Ising ring of five spins with a mode that stretches two bonds

With Pauli matrices X, Y, Z, and no cut-off on the quanta, whose energy is the unit,
H = h + a†a + gV(a + a†), g = 0.4,
h = X₁ + X₂ + X₃ + X₄ + X₅ − 0.25(Z₁Z₂ + Z₁Z₅ + Z₂Z₃ + Z₃Z₄ + Z₄Z₅),
V = Z₁Z₂ + Z₄Z₅.
Enclose the lowest energy E.

Bounds are rounded outwards (lower ones down, upper ones up). Gaps come from the printed numbers.

h has the lowest level −5.0787. With |A|² = A†A, dropping |a + gV|² leaves h − 0.16V² ≥ −5.419, where
V² = 2 + 2Z₁Z₂Z₄Z₅.
The bound ignores the commutators
C = [h, V] = −2i(Y₁Z₂ + Z₁Y₂ + Y₄Z₅ + Z₄Y₅),
D = [V, C] = −4(X₁ + X₂ + X₄ + X₅),
C†C = 16 + 8(X₁X₂ + X₄X₅) + 8(Y₁Z₂Y₄Z₅ + Y₁Z₂Z₄Y₅ + Z₁Y₂Y₄Z₅ + Z₁Y₂Z₄Y₅).

Eigenstates have ⟨[H, Va]⟩ = ⟨(C − V)a − gV²⟩ = 0. Adding cg times this and its adjoint turns the square into |a + g(1 − c)V − gcC|², and leaves h − g²[(1 + c²)V² − c(1 − c)D + c²C†C]. Its lowest level, a lower bound on E for any c, is at least −5.312 at c = 0.05, −5.244 at 0.1, −5.214 at 0.15, −5.224 at 0.2 and −5.275 at 0.25 (near the best of eleven values tried, 20 ms in all). For c = 0.15 the operator is
h − 0.1636V² + 0.0204D − 0.0036C†C = −0.3848 + 0.9184(X₁ + X₂ + X₄ + X₅) + X₃ − 0.0288(X₁X₂ + X₄X₅) − 0.25(Z₁Z₂ + Z₁Z₅ + Z₂Z₃ + Z₃Z₄ + Z₄Z₅) − 0.0288(Y₁Z₂Y₄Z₅ + Y₁Z₂Z₄Y₅ + Z₁Y₂Y₄Z₅ + Z₁Y₂Z₄Y₅) − 0.3272Z₁Z₂Z₄Z₅.

The adiabatic bound works with the coordinate q = (a + a†)/2 instead. The zero-point energy of an oscillator of frequency κ gives a†a ≥ (1 − κ²)q² − (1 − κ)/2, and what is left can be minimized at each q. The lowest level of h + 0.8qV is concave in q, so it lies above its chords, and its slope is at most 1.6 in size. At q = −1, −0.8, …, 1 it is at least −5.577, −5.434, −5.312, −5.21, −5.133, −5.079, −5.051, −5.05, −5.074, −5.124, −5.199. With κ = 0.65 the worst piece is −5.056 + 0.385q + 0.5775q² − 0.175, at q ≈ −0.333, so E ≥ −5.296. A finer and wider grid gives −5.281 at κ = 0.7, and a coherent state at q = −0.15 gives E ≤ −5.093.

Ritz gives −5.1523 with 1 quantum, −5.16020 with 2 and −5.1611557 with 4. From below, E ≥ x if every 32×32 pivot Fₙ = h + n − x − (n + 1)g²VFₙ₊₁⁻¹V is positive, where a completed square shows Fₙ ≥ n/2 for large n. With that and Ritz at 15 quanta, E is in [−5.1611619, −5.1611618] (60 ms). Relative to the shift from h's level (≈ 0.0825) the gaps are 313% (square), 64% (commutator) and 145% (adiabatic).

uncertified means | h | V² | D | C†C
lowest level at c = 0 | −5.07 | 2.20 | 15.64 | 29.23
at c = 0.15 | −5.07 | 2.17 | 15.60 | 29.91
Ritz state, with ⟨a†a⟩ ≈ 0.039 | −5.02 | 2.13 | 15.38 | 31.58

As g varies, with the lower bounds on the left:
g | square | commutator (c) | adiabatic (κ) | E | coherent state
0.1 | −5.100 | −5.087 (0.15) | −5.110 (0.96) | [−5.084, −5.083] | −5.079
0.2 | −5.162 | −5.111 (0.15) | −5.152 (0.9) | [−5.098, −5.097] | −5.081
0.3 | −5.267 | −5.153 (0.15) | −5.207 (0.82) | [−5.123, −5.122] | −5.085
0.4 | −5.419 | −5.214 (0.15) | −5.281 (0.7) | [−5.162, −5.161] | −5.093
0.6 | −5.880 | −5.415 (0.15) | −5.503 (0.45) | [−5.302, −5.301] | −5.152
0.8 | −6.592 | −5.812 (0.15) | −6.008 (0.15) | [−5.674, −5.673] | −5.548